Raising a lower bound a few operators at a time: two C–H σ bonds of dioxirane with its C–H4 and C–H5 bonds stretched to 1.50 Å

Dioxirane (CH₂O₂, SMILES C1OO1, with its heavy atoms numbered from the left), with its C–H4 and C–H5 bonds stretched from 1.09 to 1.50 Å. We keep 4 electrons in 4 localized RHF/cc-pVDZ orbitals, and freeze the other 20. Filled in the mean field: 1 = σ(C–H4), 2 = σ(C–H5). Empty: 3 = σ*(C–H4), 4 = σ*(C–H5).

Let a_p and b_p remove an up and a down electron from orbital p, and E_pq = a_p†a_q + b_p†b_q. Then H = Σ h_pq E_pq + ½ Σ (pq|rs) (E_pq E_rs − δ_qr E_ps) is defined by these rounded integrals, with h_pq = h_qp and (pq|rs) = (qp|rs) = (rs|pq). Any others are set to zero. That can drop small repulsion integrals. With that and the rounding, this H is only a model of the active space. Energies are in millihartree.
h11 = −1873, h22 = −1873, h33 = −1362, h44 = −1362, h12 = −148, h13 = −190, h14 = −29, h23 = −29, h24 = −190, h34 = −40
(11|11) = 593, (11|22) = 344, (11|33) = 555, (11|44) = 345, (22|22) = 593, (22|33) = 345, (22|44) = 555, (33|33) = 565, (33|44) = 350, (44|44) = 565
(12|12) = 16, (13|13) = 157, (14|14) = 20, (23|23) = 20, (24|24) = 157, (34|34) = 21
(11|12) = 23, (11|13) = 23, (11|14) = −24, (11|23) = 39, (11|24) = 88, (11|34) = −2, (22|12) = 23, (22|13) = 88, (22|14) = 39, (22|23) = −24, (22|24) = 23, (22|34) = −2, (33|12) = 15, (33|13) = 4, (33|14) = −25, (33|23) = 32, (33|24) = 94, (33|34) = −9, (44|12) = 15, (44|13) = 94, (44|14) = 32, (44|23) = −25, (44|24) = 4, (44|34) = −9
(12|13) = 26, (12|14) = 10, (12|23) = 10, (12|24) = 26, (12|34) = 5, (13|14) = 10, (13|23) = −10, (13|24) = 41, (13|34) = −23, (14|23) = 2, (14|24) = −10, (14|34) = 12, (23|24) = 10, (23|34) = 12, (24|34) = −23

E₀ is the lowest energy of this finite-basis H for 4 electrons with total spin 0. ⟨H⟩ is linear in the moments γ_pq = ⟨E_pq⟩ and Γ(pq|rs) = ⟨E_pq E_rs⟩ − δ_qr γ_ps, the spin-free one- and two-electron reduced density matrices (RDMs). As H is real, we can take the state to be real, with γ_pq = γ_qp and Γ(pq|rs) = Γ(rs|pq) = Γ(qp|sr). Minimizing ⟨H⟩ over all values of the moments that meet a chosen set of necessary conditions is a semidefinite program, and gives a lower bound (the variational 2-RDM method, or bootstrap).

Our operators are the excitations E_pq, the triplet excitations M_pq = √6 b_p†a_q, the singlet pairs S_pq = b_q a_p + b_p a_q, the triplet pairs T_pq = √6 a_q a_p, the hole pairs S† and T†, and c_p = √2 a_p and c†. The square roots only clear fractions. Averaging a state over all directions of its spin leaves γ and Γ unchanged, so we always do so, for trial states too. Then γ and Γ determine the averages of our operators' products. Normal ordering gives
⟨E_pq†E_rs⟩ = δ_pr γ_qs + Γ(qp|rs)
⟨M_pq†M_rs⟩ = 3δ_pr γ_qs − Γ(qp|rs) − 2Γ(qs|rp)
⟨S_pq†S_rs⟩ = Γ(pr|qs) + Γ(ps|qr)
⟨T_pq†T_rs⟩ = Γ(pr|qs) − Γ(ps|qr)
For holes, add 2δ_pq w_rs + 2δ_rs w_pq − δ_ps w_rq − δ_rq w_ps to each Γ(pq|rs), where w = δ − γ.

The N-representability conditions that we impose are:
- Sum rules, two for the number of electrons and one for the total spin: Σ γ_pp = 4, Σ_r Γ(pq|rr) = 3γ_pq and Σ_r Γ(pr|rq) = 0.
- Box bounds: 0 ≤ γ_pp ≤ 2, 0 ≤ Γ(pp|qq) ≤ 4, and any other γ is within ±1 and Γ within ±2.
- ⟨A†A⟩ ≥ 0 for each single operator A above.
- The square O†O has ⟨O†O⟩ ≥ 0 for every real combination O of the operators in a chosen basis, so that their moment matrix ⟨A†B⟩ is positive semidefinite. It has a block for each type of operator, and the constant 1 counts as type E. Complete blocks give the P (S, T), Q (S†, T†) and G (E, M) conditions.

This H is small enough to diagonalize, so we do that first. To make a trial state, we take the main kets of the exact lowest state, and optimize and round their amplitudes. This trial state, which we don't normalize, gives an upper bound. In its kets, pq creates the singlet pair a_p†b_q† + a_q†b_p†, and pp creates a_p†b_p†.
ψ = 500|11 22⟩ − 78|11 44⟩ − 78|22 33⟩ + 13|33 44⟩ − 11|12 33⟩ − 11|12 44⟩ − 10|13 24⟩ − 9|11 34⟩ − 9|22 34⟩ − 6|11 33⟩ − 6|22 44⟩ + 4|14 33⟩ + 4|23 44⟩
Its energy is U ≈ −5016.518, and its correlation energy, counted from its first ket, is 55. The orbitals hold 1.95, 1.95, 0.05 and 0.05 electrons. By the gap we mean U minus the lower bound, and by a gain or loss a rise or fall of the lower bound. We also solve with complete blocks beforehand, and use that bound and E₀ to judge our progress and decide when to stop.

We start with an empty basis. The bound is then −10094.

At each step we look for single operators or small groups that would rule out the current minimizer, and shortlist them, mainly by cheap estimates that use ψ. We try each candidate by solving again, and keep the one that raises the bound most per operator. Those that we show or work through are picked afterwards: the winner, and a sample that favours large gains and violations. Choices are made before rounding, and ties or very near ties are broken arbitrarily. Gains, losses and computed bounds follow from the rounded gaps, so a very small gain or loss shows as zero. Moments, matrix entries, weights and other diagnostics are each rounded from unrounded values, so they can disagree in the last digits, or show as zero when small. Numbers are computed in floating point unless they are called proved. Proved bounds are rounded outwards, and the windows between them come from the printed numbers, as do percentages. By the minimizer we mean the optimal moments, taken near their analytic centre if they aren't unique.

The dual solution is a certificate: it writes ⟨H⟩ as the bound plus nonnegative terms, such as weighted squares. A term's slack is its value in ψ, so the slacks add up to the gap and show where the bound, or ψ, falls short. In a tight certificate, an operator's square can therefore have a large weight only if the operator nearly annihilates ψ. A certificate's split into squares isn't unique, so squares that we quote in different places can come from different splits.

Step 1. The gap is 5077. We try 22 candidates, and show 11.
(a) The minimizer has Γ(24|43) = 2 (0.00 in ψ; coefficient −46 in ⟨H⟩, counting every term with this moment), Γ(23|44) = 2 (0.00 in ψ; coefficient −50 in ⟨H⟩), γ33 = 0, γ44 = 0, Γ(22|33) = 0, Γ(23|32) = 0 and Γ(44|44) = 0. For O = M23 + M44,
⟨O†O⟩ = [3γ33 − 2Γ(22|33) − Γ(23|32)] + [3γ44 − 3Γ(44|44)] − 2[Γ(23|44) + 2Γ(24|43)] = 0.00 + 0.00 − 12.00 = −12.00, against less than 0.1 in ψ.
Adding M23 and M44 would constrain Γ(23|44) and Γ(24|43), whose box-bound terms have slack 139 + 86 = 225. They gain 272.
(b) The minimizer has Γ(11|13) = 2 (0.00 in ψ; coefficient 46 in ⟨H⟩) and Γ(13|33) = 2 (0.00 in ψ; coefficient 8 in ⟨H⟩). For A = M13, B = M24, C = M11 and D = M33,
⟨A†A⟩ = 3γ33 − 2Γ(11|33) − Γ(13|31) = 0
⟨A†B⟩ = −2Γ(12|43) − Γ(13|42) = 6, ⟨B†B⟩ = 3γ44 − 2Γ(22|44) − Γ(24|42) = 0
⟨A†C⟩ = 3γ13 − 3Γ(11|13) = −6, ⟨B†C⟩ = −Γ(11|24) − 2Γ(12|41) = 6, ⟨C†C⟩ = 3γ11 − 3Γ(11|11) = 0
⟨A†D⟩ = −3Γ(13|33) = −6, ⟨B†D⟩ = −2Γ(23|34) − Γ(24|33) = 6, ⟨C†D⟩ = −Γ(11|33) − 2Γ(13|31) = 0, ⟨D†D⟩ = 3γ33 − 3Γ(33|33) = 0
So O = A − B + 0.8C + 0.8D has ⟨O†O⟩ = −50, against 0.3 in ψ.
Adding M11, M13, M24 and M33 would constrain Γ(13|42), Γ(13|33), Γ(24|33), Γ(23|34) and 4 more, whose box-bound terms have slack 166 + 165 + 123 + 120 + 320 = 894. They gain 1318.
(c) The minimizer has Γ(23|34) = −2 (0.00 in ψ; coefficient 24 in ⟨H⟩), Γ(24|33) = −2 (0.00 in ψ; coefficient 188 in ⟨H⟩), Γ(22|44) = 0, Γ(24|42) = 0 and Γ(33|33) = 0. For O = M24 − M33,
⟨O†O⟩ = [3γ44 − 2Γ(22|44) − Γ(24|42)] + [3γ33 − 3Γ(33|33)] + 2[2Γ(23|34) + Γ(24|33)] = 0.00 + 0.00 − 12.00 = −12.00, against 0.2 in ψ.
Adding M24 and M33 would constrain Γ(24|33) and Γ(23|34), whose box-bound terms have slack 123 + 120 = 243. They gain 314.
Gains from other candidates: E23, E43 and E44 → 450; M11, M14 and M23 → 544; M11 and M23 → 294; M14, M22 and M23 → 544; M14 and M33 → 272; S12, S14, S23 and S34 → 1130; S14, S33 and S34 → 427; S12†, S14†, S23† and S34† → 1120.
We keep M11, M13, M24 and M33. Since M13 puts an electron into the nearly full σ(C–H4), it nearly annihilates ψ, and its square averages to only 0.15 there. The new certificate has M13 in the square of M13 + 0.79 M33 + 0.63 M11 − 0.06 M24, with weight 40, and its cross terms with M13 supply all of the coefficient 10 of Γ(12|43) in ⟨H⟩.

In tables, O combines the new operators, and perhaps some already in the basis, so that its square has a negative average at the minimizer.

Step 2. The gap is 3759. We try 22 candidates, and show 10.
Terms with most slack, taking at most one from each block: 157(2 + Γ(13|13)) has 266; 157(2 + Γ(24|24)) has 266.
The off-diagonal moments that lower the minimizer's energy most, relative to ψ, are Γ(13|44) = −2 (0.00 in ψ; coefficient 188 in ⟨H⟩), Γ(24|33) = −2 (0.00 in ψ; coefficient 188 in ⟨H⟩), γ12 = 1 (0.01 in ψ; coefficient −296 in ⟨H⟩) and Γ(13|13) = −2 (−0.30 in ψ; coefficient 157 in ⟨H⟩).
The minimizer has Γ(11|14) = 2 (0.00 in ψ; coefficient −48 in ⟨H⟩), γ11 = 2, γ14 = 0, γ44 = 0, Γ(11|11) = 2, Γ(11|44) = 0 and Γ(14|41) = 0. For O = M11 + M14,
⟨O†O⟩ = [3γ11 − 3Γ(11|11)] + [3γ44 − 2Γ(11|44) − Γ(14|41)] + 2[3γ14 − 3Γ(11|14)] = 0.00 + 0.00 − 12.00 = −12.00, against less than 0.1 in ψ.
Adding M14 would constrain Γ(14|33), Γ(11|14), γ34, Γ(13|34) and 2 more, whose box-bound terms have slack 139 + 128 + 91 + 86 + 105 = 549. It gains 454.
Other candidates:
add | O | ⟨O†O⟩ | in ψ | gain
M14, M23 | M11 + M14 − M23 | −36 | <0.1 | 1141
M14, M32 | M11 + M14 − 0.7 M32 | −26 | 2.7 | 1003
M21 | M13 − M21 | −12 | 0.3 | 458
M23 | M11 − M23 | −12 | <0.1 | 565
M23, M41 | M11 − M23 + 0.7 M41 | −26 | 2.6 | 1132
M41 | M11 − M13 + M41 | −18 | 5.7 | 471
M43 | M13 + M43 | −12 | 0.3 | 368
M44 | M13 − M44 | −12 | 0.2 | 88
S12†, S13†, S24† | S12† + S13† + S24† | −24 | <0.1 | 724
We keep M14 and M23. Since M14 puts an electron into the nearly full σ(C–H4), it nearly annihilates ψ, and its square averages to only 0.012 there. The new certificate has M14 in the square of M14 + 0.27 M11 + 0.19 M33 − 0.08 M13 + …, with weight 70, and its cross terms with M14 supply 11 of the coefficient 20 of Γ(13|41) in ⟨H⟩.

Step 3. The gap is 2618. We try 22 candidates, and show 9.
Terms with most slack: 157(2 + Γ(13|13)) has 266; 157(2 + Γ(24|24)) has 266; 80(2 − Γ(14|33)) has 160.
(a) The minimizer has Γ(14|22) = −2 (0.00 in ψ; coefficient 78 in ⟨H⟩), γ14 = 0.84 (0.00 in ψ; coefficient −58 in ⟨H⟩), Γ(12|24) = −2 (0.00 in ψ; coefficient 52 in ⟨H⟩), γ11 = 1.12, γ44 = 0.88, Γ(11|22) = 1.35, Γ(12|21) = 0.65, Γ(22|44) = 0.64 and Γ(24|42) = −0.64. For O = M21 − 0.9 M24,
⟨O†O⟩ = [3γ11 − 2Γ(11|22) − Γ(12|21)] + 0.81[3γ44 − 2Γ(22|44) − Γ(24|42)] − 1.8[3γ14 − Γ(12|24) − 2Γ(14|22)] = 0.01 + 1.62 − 15.34 = −13.71, against 0.3 in ψ.
Adding M21 would constrain Γ(12|13), Γ(12|24), Γ(14|22) and Γ(12|14), whose box-bound terms have slack 104 + 89 + 43 + 40 = 276. It gains 339.
(b) The minimizer has Γ(24|24) = −2 (−0.30 in ψ; coefficient 157 in ⟨H⟩) and Γ(14|23) = −2 (0.04 in ψ; coefficient 4 in ⟨H⟩). For A = M42, B = M13 and C = M24,
⟨A†A⟩ = 3γ22 − 2Γ(22|44) − Γ(24|42) = 2.72
⟨A†B⟩ = −Γ(13|24) − 2Γ(14|23) = 6, ⟨B†B⟩ = 3γ33 − 2Γ(11|33) − Γ(13|31) = 2.01
⟨A†C⟩ = −3Γ(24|24) = 6, ⟨B†C⟩ = −2Γ(12|43) − Γ(13|42) = −2, ⟨C†C⟩ = 3γ44 − 2Γ(22|44) − Γ(24|42) = 2.01
So O = A − 0.8B − 0.8C has ⟨O†O⟩ = −16, against 4.6 in ψ.
Adding M42 would constrain Γ(24|24), Γ(13|24), Γ(23|24), Γ(14|24) and 2 more, whose box-bound terms have slack 266 + 158 + 39 + 39 + 26 = 528. It gains 281.
(c) The minimizer has Γ(13|42) = −2 (0.02 in ψ; coefficient 82 in ⟨H⟩), Γ(13|24) = −2 (−0.08 in ψ; coefficient 82 in ⟨H⟩), Γ(13|13) = −2 (−0.30 in ψ; coefficient 157 in ⟨H⟩), γ33 = 0.88 and Γ(13|31) = −0.64. For O = E13 + E24 + E31,
⟨O†O⟩ = [γ33 + Γ(13|31)] + [γ44 + Γ(24|42)] + [γ11 + Γ(13|31)] + 2Γ(13|42) + 2Γ(13|13) + 2Γ(13|24) = 0.24 + 0.24 + 0.48 − 4.00 − 4.00 − 4.00 = −11.04, against 1.3 in ψ.
Adding E13, E24 and E31 would constrain Γ(13|13), Γ(13|24) and Γ(13|42), whose box-bound terms have slack 266 + 158 + 148 = 572. They gain 489.
Gains from other candidates: M22 → 193; M41 → 266; M43 → 326; S22, S33 and S44 → 359; S11†, S24† and S33† → 365; S22† and S44† → 268.
We keep M21, which moves an electron from σ(C–H4) to σ(C–H5) and flips its spin.

Step 4. The gap is 2279. We try 22 candidates, and show 11.
(a) The minimizer has Γ(12|42) = −2 (0.00 in ψ; coefficient 52 in ⟨H⟩) and Γ(14|44) = −1.60 (0.00 in ψ; coefficient 64 in ⟨H⟩). For A = S14†, B = S44† and C = S22†,
⟨A†A⟩ = 2 − γ11 − γ44 + Γ(11|44) + Γ(14|41) = 0.93
⟨A†B⟩ = −2γ14 + 2Γ(14|44) = −5.20, ⟨B†B⟩ = 4 − 4γ44 + 2Γ(44|44) = 0.27
⟨A†C⟩ = 2Γ(12|42) = −4, ⟨B†C⟩ = 2Γ(24|24) = −4, ⟨C†C⟩ = 4 − 4γ22 + 2Γ(22|22) = 0.00
So O = A + B + 0.9C has ⟨O†O⟩ = −24, against 2.9 in ψ.
Adding S14†, S22† and S44† would constrain Γ(24|24) and Γ(12|42), whose box-bound terms have slack 266 + 104 = 370. They gain 422.
(b) The minimizer has Γ(12|12) = −2 (0.01 in ψ; coefficient 16 in ⟨H⟩), Γ(12|21) = 0.79 (−1.90 in ψ; coefficient 16 in ⟨H⟩), γ11 = 1.07, γ22 = 1.07 and Γ(11|22) = 1.20. For O = M12 − M21,
⟨O†O⟩ = [3γ22 − 2Γ(11|22) − Γ(12|21)] + [3γ11 − 2Γ(11|22) − Γ(12|21)] + 6Γ(12|12) = 0.02 + 0.02 − 12.00 = −11.96, against 0.3 in ψ.
Adding M12 would constrain γ12, Γ(12|42), Γ(12|32), Γ(12|12) and Γ(11|23), whose box-bound terms have slack 132 + 104 + 40 + 32 + 4 = 312. It gains 413.
(c) The minimizer has Γ(24|24) = −2 (−0.30 in ψ; coefficient 157 in ⟨H⟩) and Γ(14|23) = −2 (0.04 in ψ; coefficient 4 in ⟨H⟩). For A = M42, B = M13 and C = M24,
⟨A†A⟩ = 3γ22 − 2Γ(22|44) − Γ(24|42) = 2.42
⟨A†B⟩ = −Γ(13|24) − 2Γ(14|23) = 6, ⟨B†B⟩ = 3γ33 − 2Γ(11|33) − Γ(13|31) = 2.01
⟨A†C⟩ = −3Γ(24|24) = 6, ⟨B†C⟩ = −2Γ(12|43) − Γ(13|42) = −2, ⟨C†C⟩ = 3γ44 − 2Γ(22|44) − Γ(24|42) = 2.01
So O = A − 0.8B − 0.8C has ⟨O†O⟩ = −17, against 4.6 in ψ.
Adding M42 would constrain Γ(24|24), Γ(13|24), Γ(12|42), Γ(23|24) and 3 more, whose box-bound terms have slack 266 + 158 + 104 + 39 + 65 = 632. It gains 383.
Gains from other candidates: E13, E24 and E31 → 505; M12, M32 and M42 → 944; M12 and M42 → 708; M32 → 267; M41 → 216; M43 → 363; S11 and S33 → 290; S11, S33 and S44 → 371.
We keep M12, which moves an electron from σ(C–H5) to σ(C–H4) and flips its spin.

Step 5. The gap is 1866. We try 22 candidates, and show 11.
(a) The minimizer has Γ(23|24) = −2 (−0.03 in ψ; coefficient 20 in ⟨H⟩) and Γ(14|23) = −2 (0.04 in ψ; coefficient 4 in ⟨H⟩). For A = M42, B = M23 and C = M13,
⟨A†A⟩ = 3γ22 − 2Γ(22|44) − Γ(24|42) = 2.68
⟨A†B⟩ = −3Γ(23|24) = 6, ⟨B†B⟩ = 3γ33 − 2Γ(22|33) − Γ(23|32) = 0.41
⟨A†C⟩ = −Γ(13|24) − 2Γ(14|23) = 6, ⟨B†C⟩ = −2Γ(12|33) − Γ(13|32) = −0.98, ⟨C†C⟩ = 3γ33 − 2Γ(11|33) − Γ(13|31) = 2.40
So O = A − 0.9B − 0.7C has ⟨O†O⟩ = −16, against 5.7 in ψ.
Adding M42 would constrain Γ(24|24), Γ(13|24), Γ(23|24), Γ(14|24) and 2 more, whose box-bound terms have slack 266 + 158 + 39 + 39 + 12 = 514. It gains 295.
(b) The minimizer has Γ(13|43) = 2 (0.00 in ψ; coefficient −46 in ⟨H⟩) and Γ(23|44) = 2 (0.00 in ψ; coefficient −50 in ⟨H⟩). For A = M34, B = M13 and C = M24,
⟨A†A⟩ = 3γ44 − 2Γ(33|44) − Γ(34|43) = 0
⟨A†B⟩ = −3Γ(13|43) = −6, ⟨B†B⟩ = 3γ33 − 2Γ(11|33) − Γ(13|31) = 2.40
⟨A†C⟩ = −2Γ(23|44) − Γ(24|43) = −6, ⟨B†C⟩ = −2Γ(12|43) − Γ(13|42) = −2, ⟨C†C⟩ = 3γ44 − 2Γ(22|44) − Γ(24|42) = 2.28
So O = A + 0.7B + 0.7C has ⟨O†O⟩ = −16, against 0.3 in ψ.
Adding M34 would constrain Γ(13|42), Γ(13|43), γ34, Γ(24|43) and 5 more, whose box-bound terms have slack 125 + 92 + 91 + 90 + 124 = 522. It gains 429.
Gains from other candidates: E24, E42 and E43 → 326; M41 → 215; M43 → 425; M44 → 248; S11, S33 and S44 → 380; S22, S33 and S44 → 371; S11† and S33† → 276; S22†, S33† and S44† → 347; S22† and S44† → 280.
We keep M34, which moves an electron from σ*(C–H5) to σ*(C–H4) and flips its spin.

Step 6. The gap is 1437. We try 22 candidates, and show 10.
Terms with most slack: 157(2 + Γ(13|13)) has 266; 157(2 + Γ(24|24)) has 266; 82(2 + Γ(13|24)) has 158.
Off the diagonal, the energy is lowered most by γ24 = 1 (0.00 in ψ; coefficient −380 in ⟨H⟩), Γ(13|13) = −2 (−0.30 in ψ; coefficient 157 in ⟨H⟩) and Γ(24|24) = −2 (−0.30 in ψ; coefficient 157 in ⟨H⟩).
add | O | ⟨O†O⟩ | in ψ | gain
E13, E31 | E13 + 0.6 E31 | −1.7 | 0.39 | 247
M32 | M13 − M14 + M32 | −18 | 5.3 | 199
M41 | M13 + M14 − M41 | −18 | 5.5 | 242
M42 | M13 − M14 − M42 | −18 | 5.7 | 438
M42, M43 | M14 − 0.9 M43 + 0.6 M42 | −19 | 2.1 | 738
M43 | M14 − M43 | −12 | 0.2 | 366
S11, S33 | S33 + 0.6 S11 | −3.4 | 0.77 | 277
S11†, S33† | S11† + 0.6 S33† | −3.4 | 0.77 | 273
S22†, S24† | S22† + S24† | −8.0 | 0.10 | 76
S22†, S44† | S22† + 0.6 S44† | −3.4 | 0.77 | 265
We keep M42, which moves an electron from σ(C–H5) to σ*(C–H5) and flips its spin.

Step 7. The gap is 999. We try 22 candidates.
Off the diagonal, the energy is lowered most by γ24 = 0.99 (0.00 in ψ; coefficient −380 in ⟨H⟩), Γ(13|13) = −2 (−0.30 in ψ; coefficient 157 in ⟨H⟩) and Γ(13|44) = −0.93 (0.00 in ψ; coefficient 188 in ⟨H⟩).
As a check, we then solve for each operator not yet in block M, with these gains: M22 → 209; M31 → 363; M32 → 172; M41 → 208; M43 → 300; M44 → 209.
The best of these is also the best of our candidates. We keep M31, which moves an electron from σ(C–H4) to σ*(C–H4) and flips its spin. The new certificate has M31 in the square of M13 − 0.67 M31 − 0.59 M34 + 0.13 M14 + …, with weight 39, and its cross terms with M31 supply all of the coefficient 157 of Γ(13|13) in ⟨H⟩.

Step 8. The gap is 636. We try 22 candidates, and show 8.
(a) The minimizer has Γ(14|34) = −2 (0.00 in ψ; coefficient 24 in ⟨H⟩), γ33 = 0.43, γ44 = 0.61, Γ(14|41) = −0.61 and Γ(34|43) = 0.37. For O = E14 + 0.8 E43,
⟨O†O⟩ = [γ44 + Γ(14|41)] + 0.64[γ33 + Γ(34|43)] + 1.6Γ(14|34) = 0.00 + 0.51 − 3.20 = −2.69, against 0.04 in ψ.
Adding E14 and E43 would constrain Γ(14|34), whose box-bound term has slack 48. They gain 40.
(b) The minimizer has Γ(11|44) = 1.12 and Γ(33|44) = 0.46. For O = M14 − M43,
⟨O†O⟩ = [3γ44 − 2Γ(11|44) − Γ(14|41)] + [3γ33 − 2Γ(33|44) − Γ(34|43)] + 6Γ(14|34) = 0.20 + 0.00 − 12.00 = −11.80, against 0.2 in ψ.
Adding M43 would constrain Γ(14|34) and Γ(34|34), whose box-bound terms have slack 48 + 42 = 90. It gains 261.
(c) The minimizer has Γ(14|14) = −2 (−0.02 in ψ; coefficient 20 in ⟨H⟩), γ11 = 1.57, Γ(11|11) = 1.24 and Γ(44|44) = 0.24. For O = S11† + 0.8 S44†,
⟨O†O⟩ = [4 − 4γ11 + 2Γ(11|11)] + 0.64[4 − 4γ44 + 2Γ(44|44)] + 3.2Γ(14|14) = 0.20 + 1.31 − 6.40 = −4.89, against 2.5 in ψ.
Adding S11† and S44† would constrain Γ(14|14), whose box-bound term has slack 40. They gain 33.
Gains from other candidates: M32, M41 and M43 → 470; M41 → 191; S22 and S33 → 35; S24 and S44 → 75; S13† and S44† → 46.
We keep M43, which moves an electron from σ*(C–H4) to σ*(C–H5) and flips its spin. The new certificate has M43 in the square of M43 − 0.98 M23 + 0.56 M13 + 0.5 M33 + …, with weight 30, and its cross terms with M43 supply 119 of the coefficient 188 of Γ(24|33) in ⟨H⟩.

Step 9. The gap is 375. We try 22 candidates, and show 13.
(a) The minimizer has Γ(12|23) = −1.91 (0.00 in ψ; coefficient 20 in ⟨H⟩) and Γ(13|22) = 0.76 (0.00 in ψ; coefficient 176 in ⟨H⟩). For A = T12† and B = T23†,
⟨A†A⟩ = 6 − 3γ11 − 3γ22 + Γ(11|22) − Γ(12|21) = 0.06
⟨A†B⟩ = 3γ13 + Γ(12|23) − Γ(13|22) = −3.00, ⟨B†B⟩ = 6 − 3γ22 − 3γ33 + Γ(22|33) − Γ(23|32) = 0.57
So O = A + 0.9B has ⟨O†O⟩ = −4.9, against 0.12 in ψ.
Adding T12† and T23† gains 4. The new minimizer satisfies this square mainly by moving Γ(12|23) from −1.91 to −0.03.
(b) The minimizer has Γ(24|44) = 2 (0.00 in ψ; coefficient 8 in ⟨H⟩), γ44 = 0.21, Γ(22|44) = 0, Γ(24|42) = 0 and Γ(44|44) = 0.04. For O = M24 + M44,
⟨O†O⟩ = [3γ44 − 2Γ(22|44) − Γ(24|42)] + [3γ44 − 3Γ(44|44)] − 6Γ(24|44) = 0.63 + 0.51 − 12.00 = −10.86, against 0.2 in ψ.
Adding M44 would constrain Γ(24|44) and Γ(14|43), whose box-bound terms have slack 76 + 4 = 80. It gains 82.
(c) The minimizer has Γ(14|14) = −2 (−0.02 in ψ; coefficient 20 in ⟨H⟩), γ11 = 1.80, Γ(11|44) = 0.40 and Γ(14|41) = −0.18. For O = M14 − 0.7 M41,
⟨O†O⟩ = [3γ44 − 2Γ(11|44) − Γ(14|41)] + 0.49[3γ11 − 2Γ(11|44) − Γ(14|41)] + 4.2Γ(14|14) = 0.01 + 2.34 − 8.40 = −6.05, against 2.7 in ψ.
Adding M41 would constrain Γ(13|24), Γ(14|14), Γ(14|43) and Γ(11|24), whose box-bound terms have slack 154 + 40 + 4 + 2 = 200. It gains 148.
Gains from other candidates: E13 and E42 → 107; E23 and E32 → 25; M22 → 82; M32 → 140; S24 and S44 → 76; S11† and S44† → 34; S22† and S24† → 75; S22† and S33† → 31; T14 and T34 → 4; T12† and T34† → 50.
We keep M41, which moves an electron from σ(C–H4) to σ*(C–H5) and flips its spin.

Step 10. The gap is 227.2. We try 22 candidates, and show 10.
(a) The minimizer has Γ(24|44) = 2 (0.00 in ψ; coefficient 8 in ⟨H⟩), γ22 = 1.76, γ24 = −0.04, γ44 = 0.24, Γ(22|44) = 0, Γ(24|42) = 0 and Γ(44|44) = 0.06. For O = S24† − 0.7 S44†,
⟨O†O⟩ = [2 − γ22 − γ44 + Γ(22|44) + Γ(24|42)] + 0.49[4 − 4γ44 + 2Γ(44|44)] − 1.4[2Γ(24|44) − 2γ24] = 0.00 + 1.55 − 5.71 = −4.16, against 1.9 in ψ.
Adding S24† and S44† would constrain Γ(24|44), whose box-bound term has slack 14. They gain 75.9.
(b) For O = S24 − S44,
⟨O†O⟩ = [Γ(22|44) + Γ(24|42)] + 2Γ(44|44) − 4Γ(24|44) = 0.00 + 0.12 − 8.00 = −7.88, against 0.10 in ψ.
Adding S24 and S44 would constrain Γ(24|44), whose box-bound term has slack 14. They gain 73.1.
(c) The minimizer has Γ(22|24) = −2 (0.00 in ψ; coefficient 46 in ⟨H⟩) and Γ(22|22) = 1.73. For O = M22 − 0.9 M24,
⟨O†O⟩ = [3γ22 − 3Γ(22|22)] + 0.81[3γ44 − 2Γ(22|44) − Γ(24|42)] − 1.8[3γ24 − 3Γ(22|24)] = 0.09 + 0.58 − 10.58 = −9.91, against 0.1 in ψ.
Adding M22 would constrain Γ(22|24) and Γ(12|23), whose box-bound terms have slack 62 + 4 = 66. It gains 81.2.
Gains from other candidates: E24 and E44 → 61.9; M32 → 61.6; M44 → 81.2; S22 and S24 → 74.3; S22† and S24† → 71.8; S22†, S24† and S33† → 99.9; T12† and T23† → 3.4.
We keep M22, which flips the spin in σ(C–H5).

Step 11. The gap is 146.0. We try 22 candidates, and show 9.
Terms with most slack: the square of M13 − 0.99 M24 + 0.48 M42 − 0.48 M31 + … with weight 32 has 42; 20(2 + Γ(23|23)) has 40.
Off the diagonal, the energy is lowered most by Γ(13|24) = −1.13 (−0.08 in ψ; coefficient 82 in ⟨H⟩), Γ(24|24) = −0.61 (−0.30 in ψ; coefficient 157 in ⟨H⟩) and Γ(13|13) = −0.61 (−0.30 in ψ; coefficient 157 in ⟨H⟩).
add | O | ⟨O†O⟩ | in ψ | gain
E14, E23, E32 | E23 + 0.8 E32 − 0.5 E14 | −2.8 | 1.2 | 42.5
E14, E32 | E14 − 0.5 E32 | −0.36 | 0.44 | 4.8
E23, E32 | E23 + 0.7 E32 | −1.9 | 0.90 | 29.9
M32 | M23 − 0.7 M32 | −5.6 | 2.7 | 61.9
S11, S33 | S33 + 0.4 S11 | −0.16 | 0.24 | 4.0
S22, S33 | S33 + 0.7 S22 | −3.7 | 1.9 | 29.7
S24, S44 | S24 − 0.7 S44 | −0.21 | 0.053 | 5.6
S22†, S33† | S22† + 0.7 S33† | −3.7 | 1.9 | 29.6
T12†, T34† | T12† + 0.4 T34† | −0.52 | 0.82 | 8.2
We keep M32, which moves an electron from σ(C–H5) to σ*(C–H4) and flips its spin.

Step 12. The gap is 84.1. We try 22 candidates, and show 11.
Terms with most slack: the square of M13 − M24 − 0.43 M31 + 0.43 M42 + … with weight 37 has 37.
(a) The minimizer has Γ(13|24) = −0.80 (−0.08 in ψ; coefficient 82 in ⟨H⟩) and Γ(13|42) = −0.24 (0.02 in ψ; coefficient 82 in ⟨H⟩). For A = E13, B = E24, C = E31 and D = E42,
⟨A†A⟩ = γ33 + Γ(13|31) = 0.24
⟨A†B⟩ = Γ(13|42) = −0.24, ⟨B†B⟩ = γ44 + Γ(24|42) = 0.24
⟨A†C⟩ = Γ(13|13) = −0.60, ⟨B†C⟩ = Γ(13|24) = −0.80, ⟨C†C⟩ = γ11 + Γ(13|31) = 1.76
⟨A†D⟩ = Γ(13|24) = −0.80, ⟨B†D⟩ = Γ(24|24) = −0.60, ⟨C†D⟩ = Γ(13|42) = −0.24, ⟨D†D⟩ = γ22 + Γ(24|42) = 1.76
So O = A + B + 0.6C + 0.6D has ⟨O†O⟩ = −2.3, against 0.65 in ψ.
Adding E13, E24, E31 and E42 gains 34.0.
(b) The minimizer has Γ(13|24) = −0.80 (−0.08 in ψ; coefficient 82 in ⟨H⟩), Γ(13|42) = −0.24 (0.02 in ψ; coefficient 82 in ⟨H⟩), Γ(24|24) = −0.60 (−0.30 in ψ; coefficient 157 in ⟨H⟩), γ22 = 1.76, γ33 = 0.24, γ44 = 0.24, Γ(13|31) = 0 and Γ(24|42) = 0. For O = E13 + 0.9 E24 + 0.6 E42,
⟨O†O⟩ = [γ33 + Γ(13|31)] + 0.81[γ44 + Γ(24|42)] + 0.36[γ22 + Γ(24|42)] + 1.8Γ(13|42) + 1.2Γ(13|24) + 1.08Γ(24|24) = 0.24 + 0.19 + 0.63 − 0.43 − 0.96 − 0.65 = −0.98, against 0.41 in ψ.
Adding E13, E24 and E42 gains 25.2.
Gains from other candidates: E13, E24 and E31 → 25.2; S11, S22, S33 and S44 → 12.8; S11 and S33 → 5.3; S11, S33 and S44 → 7.7; S22 and S44 → 5.3; S11†, S22† and S44† → 7.6; S11†, S24† and S33† → 10.8; S22† and S44† → 6.2; T12† and T34† → 2.9.
We keep E13, E24, E31 and E42. To see why E13 and E31 go together, note that E13|22 33⟩ = E31|11 22⟩. These kets have amplitudes −78 and 500 in ψ, so they cancel in E13 + 0.16 E31. Its square averages to 0.0050 in ψ, against 0.052 for E13 alone. The new certificate has E31 in the square of E13 + E24 + 0.36 E31 + 0.36 E42, with weight 40, and its cross terms with E31 supply 29 of the coefficient 82 of Γ(13|24) in ⟨H⟩.

Step 13. The gap is 50.1. We try 22 candidates, and show 9.
Terms with most slack: the square of M13 − M24 − 0.72 M12 + 0.72 M21 + … with weight 21 has 13; the square of E13 + E24 + 0.36 E31 + 0.36 E42 with weight 40 has 4.5.
(a) The minimizer has Γ(33|44) = 0.23 (0.01 in ψ) and Γ(11|44) = 0.29 (0.10 in ψ). For A = E11, B = E22, C = E33 and D = E44,
⟨A†A⟩ = γ11 + Γ(11|11) = 3.46
⟨A†B⟩ = Γ(11|22) = 3.46, ⟨B†B⟩ = γ22 + Γ(22|22) = 3.46
⟨A†C⟩ = Γ(11|33) = 0, ⟨B†C⟩ = Γ(22|33) = 0.29, ⟨C†C⟩ = γ33 + Γ(33|33) = 0.26
⟨A†D⟩ = Γ(11|44) = 0.29, ⟨B†D⟩ = Γ(22|44) = 0, ⟨C†D⟩ = Γ(33|44) = 0.23, ⟨D†D⟩ = γ44 + Γ(44|44) = 0.26
So O = A − B + C − D has ⟨O†O⟩ = −1.1, against 0.02 in ψ.
Adding E11, E22, E33 and E44 gains 32.8.
(b) The minimizer has Γ(11|11) = 1.66 (1.94 in ψ), Γ(13|13) = −0.58 (−0.30 in ψ; coefficient 157 in ⟨H⟩), γ11 = 1.804, γ33 = 0.20 and Γ(33|33) = 0.06. For O = S11† + 0.3 S33†,
⟨O†O⟩ = [4 − 4γ11 + 2Γ(11|11)] + 0.09[4 − 4γ33 + 2Γ(33|33)] + 1.2Γ(13|13) = 0.10 + 0.30 − 0.70 = −0.30, against 0.084 in ψ.
Adding S11† and S33† gains 14.4.
Gains from other candidates: E11, E22 and E44 → 7.6; S11 and S33 → 12.9; S22 and S44 → 12.9; S11†, S22†, S33† and S44† → 21.0; S22† and S44† → 14.4; T13, T14, T23 and T24 → 4.6; T13†, T14†, T23† and T24† → 4.6.
We keep E11, E22, E33 and E44. The sum E11 + E33 counts the electrons in σ(C–H4) and σ*(C–H4) together, and that number fluctuates much less than its parts: its variance is 0.0044 in ψ, against 0.10 for E11 alone. The new certificate has E11 in the square of E11 − E22 + 0.98 E33 + 0.28 E24 + 0.03 E42 + …, with weight 78, and its cross terms with E11 supply 49 of the coefficient 176 of Γ(11|24) in ⟨H⟩.

Step 14. The gap is 17.32. We try 22 candidates, and show 8.
Off the diagonal, the energy is lowered most by Γ(13|13) = −0.37 (−0.30 in ψ; coefficient 157 in ⟨H⟩), Γ(24|24) = −0.37 (−0.30 in ψ; coefficient 157 in ⟨H⟩), Γ(11|23) = −0.10 (0.00 in ψ; coefficient 78 in ⟨H⟩) and Γ(14|22) = −0.10 (0.00 in ψ; coefficient 78 in ⟨H⟩).
add | O | ⟨O†O⟩ | in ψ | gain
E12 | E24 − 0.4 E13 + 0.3 E12 + 0.15 E42 | −0.0054 | 0.0082 | 0.82
E14 | E14 − 0.8 E11 + 0.8 E22 − 0.8 E33 + 0.7 E44 | −0.082 | 0.016 | 1.57
E14, E23 | E14 − E23 − 0.5 E13 + 0.5 E24 | −0.077 | 0.0056 | 2.19
E23, E32 | E23 − 0.7 E44 + 0.6 E11 − 0.6 E22 + 0.5 E33 + 0.1 E32 | −0.091 | 0.027 | 2.92
T13, T14, T24 | T13 + T24 − 0.3 T14 | −0.20 | 0.013 | 1.04
T13, T24 | T13 + T24 | −0.16 | 0.020 | 0.67
T13†, T23†, T24† | T13† + T24† + 0.3 T23† | −0.20 | 0.013 | 1.04
T13†, T24† | T13† + T24† | −0.16 | 0.020 | 0.67
We keep E14, which moves an electron from σ*(C–H5) to σ(C–H4).

Steps 15 to 19, showing only what we keep:
step | gap | add | O | ⟨O†O⟩ | in ψ | gain
15 | 15.75 | E41 | E11 − E22 + E33 − 0.9 E44 − 0.8 E14 − 0.15 E41 | −0.027 | 0.058 | 1.35
16 | 14.40 | E32 | E13 − 0.3 E24 + 0.17 E31 − 0.05 E32 + 0.03 E41 | −0.0037 | 0.0032 | 1.19
17 | 13.21 | S11, S22, S33, S44 | S33 + S44 + 0.3 S11 + 0.3 S22 | −0.49 | 0.15 | 4.62
18 | 8.59 | E21 | E11 − E22 − E44 + 0.8 E33 + 0.6 E21 | −0.018 | 0.020 | 0.91
19 | 7.68 | E23 | E23 + 0.7 E11 − 0.7 E22 − 0.7 E44 + 0.6 E33 | −0.043 | 0.013 | 0.83

With 32 operators added, the bound is −5023.37 and the gap is 6.85. We stop here to keep the program small.

Gains from completing one block: E → 2.92; M → 0.00; S → 2.04; S† → 2.86; T → 1.39; T† → 1.39.
Completing every block, which gives all of P, Q and G, would leave a gap of 0.967. Adding the T1 and T2 conditions as well, ⟨O†O + OO†⟩ ≥ 0 for every cubic O, would leave 0.114.

The sum-of-squares certificate for the conditions that we chose, rounded to rational numbers and verified in exact arithmetic, proves E₀ ≥ −5023.37. These are some of its main squares:
weight | operator | slack
278 | E13 + 0.17 E31 − 0.17 E33 + 0.17 E44 + … | 0.7
264 | E24 − 0.25 E44 + 0.24 E11 − 0.24 E22 + … | 0.5
62 | E22 − E11 + 0.93 E44 − 0.89 E33 + … | 1.1
45 | M13 + 0.32 M23 − 0.25 M14 + 0.18 M34 + … | 0.5
37 | S44 + 0.37 S33 + 0.19 S22 + 0.12 S11 | 0.8
32 | M24 − 0.3 M22 + 0.2 M43 + 0.18 M34 + … | 0.5
The sum E22 + E44 counts the electrons in σ(C–H5) and σ*(C–H5) together, and that number fluctuates much less than its parts: its variance is 0.0044 in ψ, against 0.10 for E44 alone.

With the trial state, we have proved −5023.37 ≤ E₀ ≤ −5016.51, a window of 6.86, or 12% of ψ's correlation energy. Our earlier diagonalization gave E₀ ≈ −5016.63, so the lower bound is off by 6.74 and the upper by 0.12.